The dipole moment μ_z of 1,3-dithiolium from density matrices under an energy cap

1,3-Dithiolium, C₃H₃S₂⁺, is the planar ring S–CH–S–CH–CH, numbered 1 to 5 in that order. The ring atoms lie on a circle in the yz plane, with z pointing from its centre to C2 and numbers increasing from +z towards +y, and outside bonds are radial. Its bonds, and their symmetric copies, are S1–C2 = 1.69, S3–C4 = 1.71, C4–C5 = 1.38 and C–H = 1.09 Å. Ĥ is the Coulomb Hamiltonian of 6 π electrons (46 more are frozen) in 5 orbitals: π₁² π₂² π₃² of Hartree–Fock (RHF) in cc-pVDZ, and the 2 virtual π combinations closest to the STO-3G space. Its rounded integrals define a finite-basis problem, not the continuum one. Energies are in mEh, with totals counted from E(RHF) = −910.114 Eh. The Fock levels are π₁ −767 (26% each on S1 and S3), π₂ −604 (45% each on S1 and S3), π₃ −581 (32% each on C4 and C5), π₄ −88 (52% on C2) and π₅ 37 (45% each on C4 and C5). Percentages are uncertified weights of orbitals on atoms and, below, of vectors in excitations i → a of the RHF determinant (only the largest are listed).

ψ is the lowest of 28 ¹A₁ states (in C₂v), and A is the dipole moment μ_z, Σqz over all charges q, about the centre of nuclear charge (in D). Operators are projected on these states. Enclose ⟨A⟩ in ψ by semidefinite programs over the 106 elements of the one- and two-electron density matrices, given the electron number N, the spin S and an upper bound U on the energy. Bounds are rounded outwards. Widths are taken from the printed bounds; other table entries, intermediate steps and diagnostics use unrounded values.

The one-electron matrix of A has the rounded eigenvalues −6.22, −1.56, −1.36, 6.01, 6.14, and the frozen electrons add −2.35. Filling the unrounded ones from either end with 3 pairs gives A₋ = −20.7 ≤ A ≤ A₊ = 19.3. Shell by shell, RHF gives −2.350 (frozen electrons) − 2×0.234 (π₁) − 2×0.642 (π₂) + 2×1.893 (π₃) ≈ −0.32. Every state has ⟨O†O⟩ ≥ 0 for O ~ aa (D), a†a† (Q) and a†a (G), and ⟨O†O + OO†⟩ ≥ 0 for aaa (T1) and a†aa (T2). For O ~ a†a that keep its spin and spatial symmetry, the eigenstate ψ also obeys 4 Brillouin equations ⟨[Ĥ, O]⟩ = 0 (B) and, being the lowest, stability, ⟨[O†, [Ĥ, O]]⟩ ≥ 0 (St). So ⟨A⟩ lies between the extremes of A over all density matrices that pass these tests and have ⟨Ĥ⟩ ≤ U; no gap is needed. With U = −44.03, from full CI, verified dual solutions give these intervals, whose widths are in units of 0.132, the distance from RHF's −0.317 to the uncertified true −0.449:
conditions | largest block | seconds | energy ≥ | ⟨A⟩ | width
D and occupations ≤ 2 | 9 | 0.074 | −949 | [−18.2, 17.0] | 270
DQ | 9 | 0.083 | −82 | [−3.7, 2.6] | 48
DQG | 13 | 0.15 | −46.6 | [−1.3, 0.4] | 13
DQG + B | 13 | 0.15 | −46.6 | [−0.72, −0.19] | 4.0
DQG + T1 + T2 | 63 | 1.1 | −44.048 | [−0.52, −0.38] | 1.1
DQG + T1 + T2 + B | 63 | 1.1 | −44.048 | [−0.468, −0.428] | 0.30

B removes 69% of the DQG width. It cannot raise the energy bound, since the relaxed set is closed under orbital rotations. T1 and T2 take the distance from that bound to U from 2.57 to 0.018, for which a square-root law predicts a width of 1.7×√(0.018/2.57) ≈ 0.14; it is 0.14. Keeping occupations between 0 and 2, DQG + B gives [−0.85, −0.13] without D, [−1.5, 0.3] without Q and [−1.8, 0.9] without G.

On states of this N and S, with the squares O†O sorted by O's spin, the DQG certificates read, with rounded multipliers, A + 1.3 ⪰ 0.159(U − Ĥ) + squares, whose mean in ψ includes 51% from singlet G, 20% from singlet Q and 13% from singlet D; and 0.4 − A ⪰ 0.151(U − Ĥ) + squares, whose mean in ψ includes 58% from singlet G, 19% from singlet Q and 10% from singlet D. DQG's extreme one-electron density matrices (uncertified) differ most in:
element | of A | at the minimum | in ψ | at the maximum
π₃–π₄ | 3.3 | −0.104 | −0.015 | 0.065
π₂–π₅ | 2.21 | −0.027 | 0.005 | 0.055
π₄ | −3.42 | 0.083 | 0.062 | 0.067
π₃ | 1.89 | 1.918 | 1.930 | 1.927
The minimum has |⟨[Ĥ, O]⟩| = 82 for the rotation of π₃ into π₄, and a violated doublet T2 condition, led by a†(π₃) a(π₃) a(π₃). The maximum has |⟨[Ĥ, O]⟩| = 75 for the rotation of π₃ into π₄, and a violated doublet T2 condition, led by a†(π₅) a(π₅) a(π₃).

Looser caps give these intervals, beside the extremes over genuine states under the same cap:
cap U | all ¹A₁ states (uncertified) | DQG | DQG + B | DQG + B + St
none | – | [−20.7, 19.3] | [−17.1, 18.1] | [−9.5, 11.0]
0 (RHF) | [−4.0, 2.8] | [−4.1, 2.9] | [−1.9, 0.8] | [−1.9, 0.8]
−43.0 (CISD) | [−1.0, 0.05] | [−1.4, 0.5] | [−0.78, −0.15] | [−0.78, −0.15]
−44.03 (full CI) | [−0.471, −0.427] | [−1.3, 0.4] | [−0.72, −0.19] | [−0.72, −0.19]

Under the RHF and CISD caps, DQG + B gives a narrower interval than perfect knowledge of which density matrices belong to states would. With no cap, B and St leave 51% of DQG's interval, and B alone 88%. The RHF value, −0.3167, is first excluded by DQG + T1 + T2, and DQG + T1 + T2 + B proves that correlation in this space lowers ⟨A⟩ by 0.111 to 0.152 D. ⟨A⟩ is negative, as DQG + B is the first to prove.